Local energies of the spin-½ Ising bond-alternating chain with a field along x

Each cell n ∈ ℤ has spins aₙ and bₙ of length ½ (ħ = 1), and

H = Σₙ [−aᶻₙbᶻₙ − 0.75 bᶻₙaᶻₙ₊₁ − 0.25 (aˣₙ + bˣₙ)].

Bound the ground-state energy per cell, e, by Barta's inequality with Jastrow functions.

Bounds are rounded outwards (lower ones down, upper ones and ⟨H⟩ up), but a fraction's decimal after ≈ is rounded to the nearest. Gaps come from the printed bounds.

No off-diagonal element in the z basis is positive. The ground state is then nonnegative, so for any ψ > 0, e is an average of the local energy Hψ/ψ per cell over configurations, and at least its minimum. A pattern lists the sites in the order a₁, b₁, a₂, … and repeats.

For ψ = 1 the local energy is −0.6875 on ↑↑, 0.1875 on ↑↓, −0.25 on ↑↑↑↓, −0.3125 on ↑↑↓↓, −19/48 on ↑↑↑↑↑↓ and −0.4375 on ↑↑↑↑↓↓, and a search of all patterns finds nothing lower than −0.6875.

For ψ = Πₙ u^(2 (aᶻₙbᶻₙ + bᶻₙaᶻₙ₊₁)), lowering aᶻₙ multiplies ψ by u^(−2bᶻₙ₋₁ − 2bᶻₙ); lowering bᶻₙ, by u^(−2aᶻₙ − 2aᶻₙ₊₁) (with the values before the move).

pattern | local energy | at u = 9/5
↑↑ | −0.4375 − 0.25u⁻² | −0.5147
↑↓ | 0.4375 − 0.25u² | −0.3725
↑↑↑↓ | −0.125 − 0.0625(u⁻² + u²) | −0.3468
↑↑↓↓ | −0.3125 | −0.3125
↑↑↑↑↑↓ | −11/48 − 0.125u⁻² − (1/24)u² | −0.4027
↑↑↑↑↓↓ | −17/48 − (1/12)u⁻² | −0.3799

Each piece of the local energy depends on at most three consecutive spins, so a configuration is a path through overlapping words, and the lowest is a cycle. The table shows a few, including the lowest from a search of them all, the pattern ↑↑, so e ≥ −667/1296 ≈ −0.5147.

For ψ = Πₙ u^(2 (aᶻₙbᶻₙ + bᶻₙaᶻₙ₊₁)) v^(2 (aᶻₙaᶻₙ₊₁ + bᶻₙbᶻₙ₊₁)), lowering aᶻₙ multiplies ψ by u^(−2bᶻₙ₋₁ − 2bᶻₙ) v^(−2aᶻₙ₋₁ − 2aᶻₙ₊₁); lowering bᶻₙ, by u^(−2aᶻₙ − 2aᶻₙ₊₁) v^(−2bᶻₙ₋₁ − 2bᶻₙ₊₁).

pattern | local energy | at u = 9/5, v = 9/7
↑↑ | −0.4375 − 0.25u⁻²v⁻² | −0.4842
↑↓ | 0.4375 − 0.25u²v⁻² | −0.0525
↑↑↑↓ | −0.0625(u⁻²v² + u²v²) − 0.125v⁻² | −0.4422
↑↑↓↓ | −0.0625 − 0.25v² | −0.4758
↑↑↓↑↑↓ | −1/48 − (1/12)u²v² | −0.4672

With words of five spins, the search finds no cycle below the pattern ↑↑, so e ≥ −0.4842.

A matrix-product state of bond dimension 8 gives e ≤ −0.47406. Each row below optimizes one factor for every product of z components of its type and of even degree. Distances count places in the order above. The factors printed above were simplified, so a row of the same type can do better. A gap is the distance to −0.47406 as a fraction of |e| ≈ 0.47406.

products | factors | e ≥ | gap | some lowest patterns | ⟨H⟩ in ψ | time
pairs, distance ≤ 1 | 2 | −0.504 | 6.3% | ↑↑, ↑↓, ↓↓ | −0.419 | 0.01 s
pairs, distance ≤ 2 | 4 | −0.4827 | 1.8% | ↑↑, ↓↓, ↑↑↓↓ | −0.446 | 0.03 s
pairs, distance ≤ 3 | 6 | −0.4791 | 1.1% | ↑↑, ↓↓, ↑↑↑↓ | −0.454 | 0.03 s
pairs, distance ≤ 4 | 8 | −0.4779 | 0.81% | ↑↑, ↓↓, ↑↑↓↓↓↓ | −0.457 | 0.03 s
pairs, distance ≤ 5 | 10 | −0.4774 | 0.70% | ↑↑, ↓↓, ↑↑↑↑↓↑ | −0.460 | 0.1 s
pairs, distance ≤ 6 | 12 | −0.4771 | 0.64% | ↑↑, ↓↓, ↑↑↑↑↑↑↓↓ | not computed | 0.2 s
degree ≤ 4, distance ≤ 3 | 8 | −0.4773 | 0.68% | ↑↑, ↓↑, ↓↓ | −0.459 | 0.04 s
degree ≤ 4, distance ≤ 4 | 16 | −0.4753 | 0.26% | ↑↑, ↓↓, ↑↑↓↓↓↓ | −0.463 | 0.08 s

So local energies and that state give −0.4753 ≤ e ≤ −0.47406. The lower bound comes from the optimized factors of the row “degree ≤ 4, distance ≤ 4”, by a separate certificate that is not printed. For comparison, locally translation-invariant density matrices on seven spins give e ≥ −0.47429 (0.2 s), a gap of 0.00023, which is 5.4 times narrower than the 0.00124 of local energies. Altogether, with those density matrices, −0.47429 ≤ e ≤ −0.47406.